A dilute three-dimensional Bose gas with three repulsive steps

Spinless bosons fill space, with ħ = mass = 1 and a pair potential v(r) that is 25 up to r = 0.2, 9 up to r = 0.4, 4 up to r = 1 and 0 beyond. We bound the ground-state energy per particle, e, in the thermodynamic limit, at the densities n = 0.00005, n = 0.000002, n = 10⁻¹⁰ and n = 5×10⁻²⁰.

Bounds on e are rounded outwards (lower ones down, upper ones up), and the gaps between them come from the printed numbers. Each k² is rounded down.

Solve ∇²f = vf outwards, with sinh(κr)/r and cosh(κr)/r, κ = √v: κ = 5 gives f′/f = 1.565 at r = 0.2, κ = 3 gives f′/f = 1.259 at r = 0.4 and κ = 2 gives f′/f = 1.114 at r = 1. Matching 1 − a/r gives the scattering length a = 1.114/2.114 = 0.5270. Energies marked * are in units of the dilute limit, 2πna. The mean field would give e* ≤ 2.814.

Dyson's lemma. If −∇²f + vf = k²f has f > 0 and f′ ≥ 0 up to R, then integrating along rays in the other particles' Voronoi cells gives H ≥ k²X/2, where X counts the particles with a neighbour within R. The others form a packing, so their share is at most √2/(nR³) (Hales), and e ≥ k²(1 − share)/2.

From above, take such an f with f′(b) just above 0, scaled to 1 from b on. Its product over pairs has e = (n/2)∫g(v − ½∇²ln f) (Jackson–Feenberg). The bracket is nonnegative, and as f ≤ 1 the pair distribution obeys g ≤ f²/(1 − h)², with h = n∫(1 − f²). So e ≤ e₂/(1 − h)², where e₂ = (n/2)∫(f′² + vf²).

Quantity | n = 0.00005 | n = 0.000002 | n = 10⁻¹⁰ | n = 5×10⁻²⁰
na³ | 7.32×10⁻⁶ | 2.93×10⁻⁷ | 1.46×10⁻¹¹ | 7.32×10⁻²¹
R | 38 | 120 | 3200 | 4.1×10⁶
k² | 0.0000295 | 9.22×10⁻⁷ | 4.82×10⁻¹¹ | 2.29×10⁻²⁰
packed share | 0.5155 | 0.409 | 0.432 | 0.4104
e* ≥ | 0.0431 | 0.0411 | 0.0413 | 0.0407
b | 15 | 40 | 1000 | 1.5×10⁶
h | 0.0152 | 0.00428 | 0.000133 | 1.49×10⁻⁷
e₂* | 1.0437 | 1.0160 | 1.0006 | 1.0000
e* ≤ | 1.0762 | 1.0248 | 1.0009 | 1.0001

Cells (Lieb–Yngvason). In Neumann cells of side ℓ, keep a share η of the kinetic energy, with gap Δ = ηπ²/(2ℓ²), and turn the rest into UX, with U = (1 − η)k²/2. In the constant state |0⟩ of p particles, let q be the chance that a pair is within R, and q₀ ≤ 1 its value without walls. Then ⟨X⟩ ≥ x = p(q/q₀)(1 − (1 − q₀)^(p−1)), and counting pairs gives ⟨X²⟩/⟨X⟩ ≤ w = min(p, p(p − 1)q[2 + (p − 2)(4q₀ + (p − 3)q)]/x). Since X ≥ X|0⟩⟨0|X/⟨X⟩, the cell's energy Eₚ is at least the smaller root of E² − (Δ + Uw)E + ΔUx, and E₁ = 0. If Eₚ ≥ μp − c up to a p at which Eₚ ≥ μp, superadditivity extends that to all p, and e ≥ μ − c/(nℓ³). The tables show a few p, and their x, w and Eₚ* use unrounded inputs.

n = 0.00005: ℓ = 38, R = 14, k² = 0.000617 and η = 0.39 give Δ* = 8.05, U* = 1.14 and q = 0.1331. Take μ* = 0.3220.
p | 2 | 5 | 8
x | 0.2662 | 1.936 | 4.102
w | 2.000 | 5.000 | 8.000
Eₚ* | 0.2416 | 1.441 | 2.577
Eₚ* − μ*p | −0.4024 | −0.169 | 0.001
The worst of all p ≤ 8 is p = 2, so e* ≥ 0.3220 − 0.4024/2.7436, which certifies 0.175.

n = 0.000002: ℓ = 110, R = 35, k² = 0.0000378 and η = 0.25 give Δ* = 15.4, U* = 2.14 and q = 0.09168. Take μ* = 0.5150.
p | 2 | 6 | 10
x | 0.1834 | 2.102 | 4.951
w | 2.000 | 6.000 | 10.00
Eₚ* | 0.3120 | 2.714 | 5.156
Eₚ* − μ*p | −0.718 | −0.376 | 0.006
The worst of all p ≤ 10 is p = 2, so e* ≥ 0.5150 − 0.718/2.662, which certifies 0.245.

n = 10⁻¹⁰: ℓ = 4900, R = 670, k² = 5.26×10⁻⁹ and η = 0.16 give Δ* = 99.3, U* = 6.67 and q = 0.009137. Take μ* = 1.045.
p | 2 | 6 | 12 | 23 | 33
x | 0.01827 | 0.2683 | 1.143 | 4.139 | 8.206
w | 2.000 | 2.330 | 3.428 | 7.526 | 13.90
Eₚ* | 0.1076 | 1.569 | 6.553 | 21.41 | 34.51
Eₚ* − μ*p | −1.9824 | −4.701 | −5.987 | −2.625 | 0.025
The worst of all p ≤ 33 is p = 12, so e* ≥ 1.045 − 5.987/11.7649, which certifies 0.536.

n = 5×10⁻²⁰: ℓ = 1.4×10⁷, R = 470000, k² = 1.52×10⁻¹⁷ and η = 0.026 give Δ* = 3950, U* = 44.7 and q = 0.0001526. Take μ* = 1.776.
p | 2 | 68 | 136 | 348 | 560
x | 0.0003051 | 0.6915 | 2.772 | 17.93 | 45.71
w | 2.000 | 2.710 | 4.855 | 21.00 | 52.01
Eₚ* | 0.01334 | 30.22 | 121.0 | 768.5 | 1807
Eₚ* − μ*p | −3.53866 | −90.548 | −120.536 | 150.452 | 812.44
The worst of all p ≤ 560 is p = 136, so e* ≥ 1.776 − 120.536/137.2, which certifies 0.897.

Result | n = 0.00005 | n = 0.000002 | n = 10⁻¹⁰ | n = 5×10⁻²⁰
e* ≥, cells reoptimized for Temple's Ux(Δ − Uw)/(Δ − Ux) | 0.154 | 0.216 | 0.519 | 0.892
best gap/upper bound | 84% | 76% | 46% | 10%